Three-spin clusters in a Heisenberg magnet on the complete bipartite graph of 3 + 3 sites

Site i has spin sᵢ and spin vector Sᵢ (ħ = 1). Enclose the lowest eigenvalue E₀ of
  (a) H = 4S₁·S₄ + 4S₁·S₅ + 3S₁·S₆ + 3S₂·S₄ + 5S₂·S₅ + 4S₂·S₆ + 4S₃·S₄ + 5S₃·S₅ + 5S₃·S₆, with all spins 1/2
  (b) H = 4S₁·S₄ + 3S₁·S₅ + 4S₁·S₆ + 4S₂·S₄ + 4S₂·S₅ + 3S₂·S₆ + 3S₃·S₄ + 4S₃·S₅ + 4S₃·S₆, with all spins 1/2
  (c) H = S₁·S₄ + S₁·S₅ + S₁·S₆ + S₂·S₄ + S₂·S₅ + S₂·S₆ + S₃·S₄ + S₃·S₅ + S₃·S₆, with all spins 1/2

Bounds are rounded outwards (lower ones down, upper ones up). Percentages come from the rounded numbers as printed.

(a) Giving each term its own lowest eigenvalue, E₀ ≥ −111/4. On the doublets of three spins ½, the swaps 2Sᵢ·Sⱼ + ½ act as reflections in mirrors 60° apart. So a cluster with couplings u, v, w has the levels −(u + v + w)/4 ± R/2, with R² = u² + v² + w² − uv − uw − vw, and a quartet at (u + v + w)/4. Split H into these parts:
  2S₁·S₄ + 2S₂·S₄ has R² = 4 + 4 − 4 = 4, minimum −2
  4S₁·S₅ + 4S₂·S₅ has R² = 16 + 16 − 16 = 16, minimum −4
  (1/2)S₁·S₆ + (1/2)S₂·S₆ has R² = 1/4 + 1/4 − 1/4 = 1/4, minimum −1/2
  (1/2)S₁·S₆ + (1/2)S₃·S₆ has R² = 1/4, minimum −1/2
  2S₁·S₄ + 2S₁·S₆ has R² = 4, minimum −2
  (7/2)S₂·S₆ + (7/2)S₃·S₆ has R² = 49/4 + 49/4 − 49/4 = 49/4, minimum −7/2
  S₂·S₄ + S₂·S₅ has R² = 1 + 1 − 1 = 1, minimum −1
  4S₃·S₄ + 4S₃·S₅ has R² = 16, minimum −4
  S₃·S₅ + S₃·S₆ has R² = 1, minimum −1
The shared terms add up: 2 + 2 = 4 for S₁·S₄; 2 + 1 = 3 for S₂·S₄; 4 + 1 = 5 for S₂·S₅, S₃·S₅; 1/2 + 1/2 + 2 = 3 for S₁·S₆; 1/2 + 7/2 = 4 for S₂·S₆; 1/2 + 7/2 + 1 = 5 for S₃·S₆. So E₀ ≥ −37/2 = −18.5.

For an upper bound, take 5a + 4b + 4c, where a = (1,4)(2,5)(3,6), b = (1,5)(2,6)(3,4), c = (1,6)(2,4)(3,5) are products of singlets (↑↓ − ↓↑)/√2. Between two of them, Sᵢ·Sⱼ is −3/4 or 3/4 times the overlap if their bonds link i to j in an odd or even number of steps, and otherwise 0. So
  ⟨a|H|a⟩ = (3/4)(−4 − 5 − 5) = −21/2
  ⟨a|b⟩ = 1/4, ⟨a|H|b⟩ = (3/16)(−4 − 4 − 3 − 3 − 5 − 4 − 4 − 5 − 5) = −111/16
  ⟨a|c⟩ = 1/4, ⟨a|H|c⟩ = (3/16)(−4 − 4 − 3 − 3 − 5 − 4 − 4 − 5 − 5) = −111/16
  ⟨b|H|b⟩ = (3/4)(−4 − 4 − 4) = −9
  ⟨b|c⟩ = 1/4, ⟨b|H|c⟩ = (3/16)(−4 − 4 − 3 − 3 − 5 − 4 − 4 − 5 − 5) = −111/16
  ⟨c|H|c⟩ = (3/4)(−3 − 3 − 5) = −33/4
and ⟨H⟩ = [25·(−21/2) + 40·(−111/16) + 40·(−111/16) + 16·(−9) + 32·(−111/16) + 16·(−33/4)]/[25 + 40·(1/4) + 40·(1/4) + 16 + 32·(1/4) + 16] = −2631/170 ≤ −15.4764.

Hence −18.5 ≤ E₀ ≤ −15.4764, a gap of 20% of the trial energy's depth below the spectrum's mean (at 0). Numerically (uncertified) E₀ ≈ −15.4949, so the lower bound has over 99% of the slack.

(b) Term by term, E₀ ≥ −99/4. Split H into these parts:
  3S₁·S₄ + 3S₂·S₄ has R² = 9 + 9 − 9 = 9, minimum −3
  3S₁·S₅ + 3S₂·S₅ has R² = 9, minimum −3
  (3/2)S₁·S₆ + (3/2)S₂·S₆ has R² = 9/4 + 9/4 − 9/4 = 9/4, minimum −3/2
  (3/2)S₁·S₆ + (3/2)S₃·S₆ has R² = 9/4, minimum −3/2
  S₁·S₄ + S₁·S₆ has R² = 1, minimum −1
  (3/2)S₂·S₆ + (3/2)S₃·S₆ has R² = 9/4, minimum −3/2
  S₂·S₄ + S₂·S₅ has R² = 1, minimum −1
  3S₃·S₄ + 3S₃·S₅ has R² = 9, minimum −3
  S₃·S₅ + S₃·S₆ has R² = 1, minimum −1
Here 3 + 1 = 4 for S₁·S₄, S₂·S₄, S₂·S₅, S₃·S₅; 3/2 + 3/2 + 1 = 4 for S₁·S₆, S₃·S₆; 3/2 + 3/2 = 3 for S₂·S₆. So E₀ ≥ −33/2 = −16.5.

For an upper bound, take 4a + 4b + 3c, where a = (1,4)(2,5)(3,6), b = (1,6)(2,4)(3,5), c = (1,5)(2,6)(3,4). So
  ⟨a|H|a⟩ = (3/4)(−4 − 4 − 4) = −9
  ⟨a|b⟩ = 1/4, ⟨a|H|b⟩ = (3/16)(−4 − 3 − 4 − 4 − 4 − 3 − 3 − 4 − 4) = −99/16
  ⟨a|c⟩ = 1/4, ⟨a|H|c⟩ = (3/16)(−4 − 3 − 4 − 4 − 4 − 3 − 3 − 4 − 4) = −99/16
  ⟨b|H|b⟩ = (3/4)(−4 − 4 − 4) = −9
  ⟨b|c⟩ = 1/4, ⟨b|H|c⟩ = (3/16)(−4 − 3 − 4 − 4 − 4 − 3 − 3 − 4 − 4) = −99/16
  ⟨c|H|c⟩ = (3/4)(−3 − 3 − 3) = −27/4
and ⟨H⟩ = [16·(−9) + 32·(−99/16) + 24·(−99/16) + 16·(−9) + 24·(−99/16) + 9·(−27/4)]/[16 + 32·(1/4) + 24·(1/4) + 16 + 24·(1/4) + 9] = −3375/244 ≤ −13.8319.

Hence −16.5 ≤ E₀ ≤ −13.8319, a gap of 19% of the trial energy's depth below the spectrum's mean (at 0). Numerically E₀ ≈ −13.8328, so the lower bound has over 99% of the slack.

(c) Term by term, E₀ ≥ −27/4. Split H into these parts:
  S₁·S₄ + S₂·S₄ has R² = 1, minimum −1
  S₁·S₅ + S₂·S₅ has R² = 1, minimum −1
  (1/2)S₁·S₆ + (1/2)S₂·S₆ has R² = 1/4 + 1/4 − 1/4 = 1/4, minimum −1/2
  (1/2)S₁·S₆ + (1/2)S₃·S₆ has R² = 1/4, minimum −1/2
  (1/2)S₂·S₆ + (1/2)S₃·S₆ has R² = 1/4, minimum −1/2
  S₃·S₄ + S₃·S₅ has R² = 1, minimum −1
Here 1/2 + 1/2 = 1 for S₁·S₆, S₂·S₆, S₃·S₆. So E₀ ≥ −9/2 = −4.5.

For an upper bound, take the state with
  S₄ + S₅ + S₆ (spin 3/2) and S₁ + S₂ + S₃ (spin 3/2) coupled to spin 0, with scalar product −15/4
In a group of sites at its largest spin p, Sᵢ acts as sᵢ/p times the group's spin, and an inner bond gives sᵢsⱼ. This gives ⟨H⟩ = −5/12 − 5/12 − 5/12 − 5/12 − 5/12 − 5/12 − 5/12 − 5/12 − 5/12 = −15/4 = −3.75.

Hence −4.5 ≤ E₀ ≤ −3.75, a gap of 20% of the trial energy's depth below the spectrum's mean (at 0). Numerically E₀ ≈ −3.7500, so the lower bound has all of the slack.